Proving the ground-state spin of triafulvalene as a hopping varies

The molecule is C₆H₄, with the SMILES C1=CC1=C1C=C1. Its six carbons, numbered in that order, have one π orbital each, and the seven bonds are 1–2–3–4–5–6, 1–3 and 4–6. The Hamiltonian is H = −t Σ hᵢⱼ + U Σ nᵢ↑nᵢ↓, where hᵢⱼ = Σσ (c†ᵢσ cⱼσ + h.c.) hops along a bond. Here t = 1 and U = 2, so energies are in units of t.

Let H(λ) be this Hamiltonian with the hopping on 1–2 multiplied by λ. E(S) is the finite model's lowest energy with six electrons and total spin S. Which spin is lowest at each point of 0.4 ≤ λ ≤ 1?

Lower bounds are rounded down, intervals where the spin is proved are rounded inwards, and those that contain a crossing outwards. Percentages come from the printed intervals.

Values on a grid prove nothing in between, but each E is a minimum of functions linear in λ, and so is concave. It therefore lies above the chord through any two lower bounds, between their points, and below the straight line ⟨H(λ)⟩ of any one trial state, whose slope is that state's hopping energy on the scaled bonds per unit λ. The lower bounds below come from verified Cholesky factorizations (the numbers of multiplets are 175 for S = 0 and 189 for S = 1; 0.1 s in all), and the lines from the lowest state at each point, rounded upwards.

λ | E(0) ≥ | line above E(0) | E(1) ≥ | line above E(1) | other spins ≥
0.4 | −4.1655 | −3.9418 − 0.5589λ | −4.3740 | −4.2956 − 0.1955λ | −2.7703
0.65 | −4.4202 | −3.5517 − 1.3359λ | −4.4304 | −4.2638 − 0.2561λ | −2.7748
0.659 | −4.4323 | −3.5423 − 1.3503λ | −4.4327 | −4.2623 − 0.2584λ | −2.7752
1 | −4.9523 | −3.3117 − 1.6404λ | −4.5355 | −3.65 − 0.8854λ | −2.7959

The lines above E(1) from λ = 0.4 and 0.65 meet at λ ≈ 0.5248, at a height of −4.3982. The nearest rival chord, under E(0), is at −4.2926 there and clears both ends too, so S = 1 on that whole interval. Between λ = 1 and 0.659, the chord under E(1) minus the line −3.3117 − 1.6404λ above E(0) goes from 0.4166 to −0.0399764, which gives S = 0 from 1 down to 0.689. The points were chosen one at a time, each near the middle of a long stretch that was still open. Using every interval's chords and the lines from its two ends, they decide this much:

point added | proved | share of the range left open
0.4 and 1 | S = 1 on (0.4, 0.586); S = 0 on (0.697, 1) | 19%
0.65 | S = 1 on (0.4, 0.6579); S = 0 on (0.6601, 1) | 0.37%
0.659 | S = 1 on (0.4, 0.65922); S = 0 on (0.65953, 1) | 0.052%

The triplet and the singlet cross somewhere in 0.65922 ≤ λ ≤ 0.65953. At λ = 0.659 their lines' slopes are −0.2584 and −1.3503, so raising λ favours the singlet.